Weighted clusters for the spin-1/2 Heisenberg model on the maple-leaf lattice with the diameters of its hexagons, J = (1, 1, 1, 1)

Spins 1/2 sit on the infinite maple-leaf lattice with the diameters of its hexagons. Its 2D cell has six sites (A1 to A6), and A4(1,1) is A4 shifted by (1,1) cells. Each cell's 18 bonds form four symmetry classes:
class 1, J₁ = 1: A1–A3, A1–A6, A2–A4, A2–A5, A3–A6, A4–A5 (making triangles)
class 2, J₂ = 1: A1–A2, A3–A4(1,1), A5–A6(0,−1) (making dimers)
class 3, J₃ = 1: A1–A4(1,1), A1–A5, A2–A3(−1,−1), A2–A6, A3–A5(0,1), A4–A6(0,−1) (making hexagons)
class 4, J₄ = 1: A1–A2(1,0), A3–A4(1,2), A5–A6(1,0) (diameters, making dimers)
H = Σ J Sᵢ·Sⱼ counts each bond once, with ħ = 1. Bound the ground-state energy per site, e.

Bounds are rounded outwards (lower ones down, upper ones up). Unless stated otherwise, gaps and percentages come from the printed numbers.

Let c₁, c₂, c₃, c₄ be the means of ⟨S·S⟩ over each class. Then e = c₁ + 0.5 c₂ + c₃ + 0.5 c₄. Adding angular momenta shows 2c₁ + c₂ + 2c₃ + c₄ ≥ −2 on a six-arm star (A1, A2, A3, A5, A6, A2(1,0), A4(1,1)). Multiplying by 0.5 gives e ≥ −1.0000.

Any state bounds e from above. These repeat a unit along the given cell vectors, perhaps with commuting or disjoint gates on top, so that interval arithmetic can evaluate them on the infinite lattice.
optimized unit | repeated by | e ≤
18 unentangled spins | (1,2) (1,−1) | −0.4557
18 spins with 54 commuting gates exp(−iθSᶻSᶻ), one a bond, in local axes | (1,2) (1,−1) | −0.5969
one 16-site and one 2-site cluster | (1,2) (1,−1) | −0.5682
one 16-site and one 2-site cluster joined by four 4-site gates | (1,2) (1,−1) | −0.6191

For Anderson's cluster bound, spread one cell's total couplings, 6 for c₁, 3 for c₂, 6 for c₃ and 3 for c₄, over the matching terms in a cluster, to make an operator W. Averaged over its symmetry copies, ⟨W⟩ = 6e in the ground state, so e ≥ λ/6 for its lowest eigenvalue λ. The weights can be tuned, and other terms added with weights that cancel over equivalent places, since neither changes that average. These are five of 46 clusters tried with tuned weights, each the best trade-off of bound and simplicity in its size range, except IV, picked as a weaker contrast:
I, A1 with five of its six neighbours: A1, A4(1,1), A3, A6, A2, A2(1,0)
II, A1 with its six neighbours and one further site: A1, A4(1,1), A3, A6, A2, A5, A2(1,0), A6(1,0)
III, A1 with its six neighbours and four further sites: A1, A4(1,1), A3, A6, A2, A5, A2(1,0), A6(1,0), A3(0,−1), A2(1,1), A5(1,1)
IV, a class-1 triangle with six of its nine neighbours and three further sites: A1, A3, A6, A2, A5(0,1), A4(1,1), A5, A4(0,1), A2(1,1), A1(0,1), A6(1,0), A3(−1,−1)
V, A1 with its six neighbours and six further sites: A1, A4(1,1), A3, A6, A2, A5, A2(1,0), A6(1,0), A3(0,−1), A4, A6(0,−1), A2(1,1), A5(1,1)

The table has certified lower bounds on e, with the number of free weights in brackets. The gap is from a row's best bound to the best trial state's energy, relative to that energy's magnitude, 0.6191.
cluster | sites | bonds by class | equal weights | tuned weights | added pair terms | added four-site terms | gap | seconds
I | 6 | 3+2+2+1 | −0.9943 | −0.8634 (4) | −0.8632 (5) | −0.8595 (8) | 39% | 0.1
II | 8 | 4+2+5+2 | −0.9208 | −0.7395 (9) | −0.7342 (15) | −0.7297 (36) | 18% | 0.3
III | 11 | 7+3+8+3 | −0.8314 | −0.7268 (17) | −0.7181 (38) | not run | 16% | 2
IV | 12 | 6+3+9+3 | −0.8696 | −0.8279 (3) | −0.8155 (6) | −0.8084 (24) | 31% | 1
V | 13 | 10+4+9+3 | −0.8253 | −0.7159 (22) | −0.7047 (57) | not run | 14% | 14
On V, tuned weights close 53% of the gap from −0.8253 and added pair terms 5.4%. The 11 sites of III beat the 12 of IV by 0.0903.

Number the sites of II from 1 to 8. Each row's terms share its weight evenly.
for | terms | equal weight | mean in a ground state of that W | tuned weight
c₁ | 1–3 | 1.5 | 0.159 | 2.64
c₁ | 1–4 | 1.5 | −0.265 | 1.86
c₁ | 3–4 | 1.5 | −0.453 | 0.51
c₁ | 5–6 | 1.5 | −0.533 | 0.99
c₂ | 1–5 | 1.5 | 0.165 | 1.91
c₂ | 2–3 | 1.5 | −0.511 | 1.09
c₃ | 1–2 | 1.2 | −0.258 | 2.86
c₃ | 1–6 | 1.2 | −0.234 | 2.97
c₃ | 2–8 | 1.2 | −0.346 | −0.02
c₃ | 4–5 | 1.2 | −0.397 | 0.23
c₃ | 7–8 | 1.2 | −0.422 | −0.04
c₄ | 1–7 | 1.5 | −0.553 | 2.83
c₄ | 6–8 | 1.5 | −0.366 | 0.17
Equal weights let c₁ be −0.533 on 5–6 but 0.159 on the equivalent 1–3. Tuning gives these two terms the weights 0.99 and 2.6, and both means become −0.181 in a mixture of the tuned W's lowest states. For total Sᶻ = 0, 1, 2, 3, 4, W's lowest levels are −4.4368, −4.4368, −4.4356, −4.3439, 4.5000. With these rounded weights, interval Cholesky factorization proves W ≥ −4.4369, so e ≥ −0.7395.

That optimum still tells apart operators that the lattice makes equivalent. Added terms equalize the sets (a), (b) and (c) in turn, each the best of up to four tried, using five of the six further free weights.
set | added terms | mean just before its turn | weight
(a) | S·S on 1–8 | 0.236 | −1.104
(a) | S·S on 2–6 | 0.242 | −0.128
(a) | S·S on 2–7 | 0.211 | 0.81
(a) | S·S on 6–7 | 0.212 | 0.422
(b) | S·S on 3–7 | 0.112 | 0.711
(b) | S·S on 5–8 | 0.077 | −0.711
(c) | S·S on 2–5 | −0.127 | −0.181
(c) | S·S on 3–8 | −0.064 | 0.181
The 13 earlier weights are now 2.776, 1.917, 0.524, 0.783, 2.065, 0.935, 2.79, 2.812, 0.01, 0.343, 0.045, 2.891, 0.109. With this rounding, W ≥ −4.4095, so e ≥ −0.7350, a gain of 0.0045. With unrounded weights, the three steps bring 36.5%, 42.8% and 20.7% of the gain. The table's −0.7342 comes from a separate certificate, with all 15 free weights tuned to seven decimals.

The best lower bound is the table's entry for V with added pair terms, whose certificate isn't printed. So −0.7047 ≤ e ≤ −0.6191, which is 0.1634 to 0.2490 below the unentangled state's −0.4557. Diagonalizing 18 sites with periods (1,2) (1,−1) gives an uncertified −0.6874.
uncertified mean | optimum of cluster V | best trial state | difference × coefficient in e
c₁ | −0.1620 | −0.1151 | 0.0469
c₂ | −0.0164 | 0.0478 | 0.0321
c₃ | −0.3323 | −0.3616 | −0.0293
c₄ | −0.4041 | −0.3326 | 0.0358
The last column adds up to 0.0855, which differs from cluster V's gap of 0.0856 owing to rounding.

Retuning cluster V, without added terms, at other values of J₄ gives these bounds, beside its uncertified means:
J₄ | e ≥ | c₁ | c₂ | c₃ | c₄
0.25 | −0.5995 | −0.19 | −0.01 | −0.37 | −0.22
0.5 | −0.6306 | −0.19 | −0.004 | −0.37 | −0.28
0.75 | −0.6693 | −0.18 | −0.01 | −0.36 | −0.34
1.25 | −0.7699 | −0.16 | −0.03 | −0.30 | −0.46
1.5 | −0.8306 | −0.15 | −0.05 | −0.27 | −0.51
2 | −0.9682 | −0.13 | −0.07 | −0.22 | −0.58
Used as a trial state at another J₄, the original ground state has energy e + (0.5 c₄)(J₄ − 1), which can't be below that row's bound. Since e ≤ −0.6191, J₄ = 2 gives c₄ ≥ (−0.9682 + 0.6191)/0.5 ≥ −0.699 and J₄ = 0.25 gives c₄ ≤ (−0.5995 + 0.6191)/(−0.375) ≤ −0.052.